Consistent marginals for a spin-½ chain of period two with XYY, ZXX and ZXZ terms

Each cell n ∈ ℤ has two spins ½, with Pauli matrices (Xₙ, Yₙ, Zₙ) and (X′ₙ, Y′ₙ, Z′ₙ), and

H = Σₙ [−X′ₙYₙ₊₁Y′ₙ₊₁ − 0.5 Z′ₙXₙ₊₁X′ₙ₊₁ + Z′ₙXₙ₊₁Z′ₙ₊₁].

Bound the ground-state energy per cell, e, by requiring a cluster's density matrix to look translation invariant.

Gaps and percentages come from the printed, rounded numbers, unless stated otherwise.

On the consecutive sites 1′, 2, 2′, 3, 3′ (written 1′…3′), sharing each term equally among its copies gives

K = −(1/2) (X′₁Y₂Y′₂ + X′₂Y₃Y′₃) − (1/4) (Z′₁X₂X′₂ + Z′₂X₃X′₃) + (1/2) (Z′₁X₂Z′₂ + Z′₂X₃Z′₃),

whose translates add up to H. The lowest of the 32 levels of K is −1.3907. The lowest is a root of 64λ⁴ − 176λ² + 101. So e ≥ −1.391 (bounds are verified and rounded outwards). Averaged over translations, the true state has the same reduced density matrix (marginal) on sites 1′, 2, 2′ and on 2′, 3, 3′, and minimizing ⟨K⟩ under that condition raises the bound to −1.288. To see what matters, each row below requires one more operator to have the same mean on all its copies in the cluster. Each was picked for its gain and simplicity, from up to 13 tried at that step. Any last rows that gained almost nothing are left out.

operator | copies' means in the previous optimal density matrix | e ≥ | part of the full gain so far | lost if only this row is dropped (from unrounded values)
Z′ₙYₙ₊₁Y′ₙ₊₁ | 0.00, −0.76 | −1.315 | 74% | 32%
Z′ₙXₙ₊₁Z′ₙ₊₁ | −0.78, −0.69 | −1.296 | 92% | 13%
Z′ₙXₙ₊₁X′ₙ₊₁ | 0.36, 0.22 | −1.292 | 96% | 2%
X′ₙYₙ₊₁Y′ₙ₊₁ | 0.387, 0.428 | −1.291 | 97% | 0.4%
X′ₙXₙ₊₁Z′ₙ₊₁ | 0.06, 0.19 | −1.291 | 97% | 0.7%
X′ₙXₙ₊₁X′ₙ₊₁ | −0.08, −0.31 | −1.291 | 97% | 0.6%

The multipliers of these conditions add terms that cancel between translates. Rounded, they give the certificate

K′ = −0.52 X′₁Y₂Y′₂ − 0.48 X′₂Y₃Y′₃ − 0.2 Z′₁X₂X′₂ − 0.3 Z′₂X₃X′₃ + 0.14 Z′₁X₂Z′₂ + 0.86 Z′₂X₃Z′₃ + 0.08 Z′₁Y₂Y′₂ − 0.08 Z′₂Y₃Y′₃ − 0.02 X′₁X₂Z′₂ + 0.02 X′₂X₃Z′₃.

The multiplier of X′ₙXₙ₊₁X′ₙ₊₁ rounds to zero. The lowest of the 32 levels of K′ is −1.2933. So e ≥ −1.294. The last row's −1.291 uses the multipliers before rounding, and the full −1.288 uses all the conditions, in separate certificates.

Matrix-product states of bond dimension χ give e ≤ −1.221 (χ = 2), −1.227 (χ = 4) and −1.229 (χ = 8 to 32). The best product state found has −1.059, so the correlation energy is about 0.170. The table's three lower bounds impose no condition, equal means for the terms of H, and equal marginals. The gap from the third to −1.229 is given relative to the correlation energy.

best cluster tried of each length | states | no condition | terms of H | marginals | gap | time
1′, 2, 2′ | 8 | −1.5 | −1.5 | −1.5 | 159% | 0.02 s
1…2′ | 16 | −1.5 | −1.5 | −1.5 | 159% | 0.02 s
1′…3′ | 32 | −1.391 | −1.323 | −1.288 | 35% | 0.02 s
1′…4 | 64 | −1.391 | −1.323 | −1.287 | 34% | 0.06 s
1′…4′ | 128 | −1.33701 | −1.290 | −1.250 | 12% | 0.3 s
1…4′ | 256 | −1.33701 | −1.290 | −1.247 | 11% | 4 s

Hence −1.247 ≤ e ≤ −1.229. The lower bound comes from the marginals on sites 1…4′, by a separate certificate that is not printed. On sites 1…4′, operators outside H close 70% of the gap left at −1.290.

uncertified mean | optimum on 5 spins | on 8 | trial state
X′ₙYₙ₊₁Y′ₙ₊₁ | 0.409 | 0.358 | 0.318
Z′ₙXₙ₊₁X′ₙ₊₁ | 0.250 | 0.256 | 0.271
Z′ₙXₙ₊₁Z′ₙ₊₁ | −0.755 | −0.760 | −0.776
Z′ₙYₙ₊₁Y′ₙ₊₁ | −0.112 | −0.118 | −0.155
X′ₙXₙ₊₁Z′ₙ₊₁ | 0.193 | 0.206 | 0.221
X′ₙXₙ₊₁X′ₙ₊₁ | −0.093 | −0.072 | −0.105

With coefficient g on O = Z′ₙXₙ₊₁Z′ₙ₊₁, equal marginals within sites 1′…4′ and freshly optimized trial states with χ ≤ 16 give:

g | e ≥ | e ≤ | product state | gap | ⟨O⟩ at the optimum | in the trial state
0.25 | −0.853 | −0.816 | −0.562 | 15% | −0.234 | −0.276
0.5 | −0.939 | −0.909 | −0.604 | 9.8% | −0.451 | −0.472
1 | −1.250 | −1.229 | −1.059 | 12% | −0.758 | −0.777
1.5 | −1.666 | −1.653 | −1.541 | 12% | −0.885 | −0.897
2 | −2.1222 | −2.1148 | −2.0308 | 8.8% | −0.936 | −0.942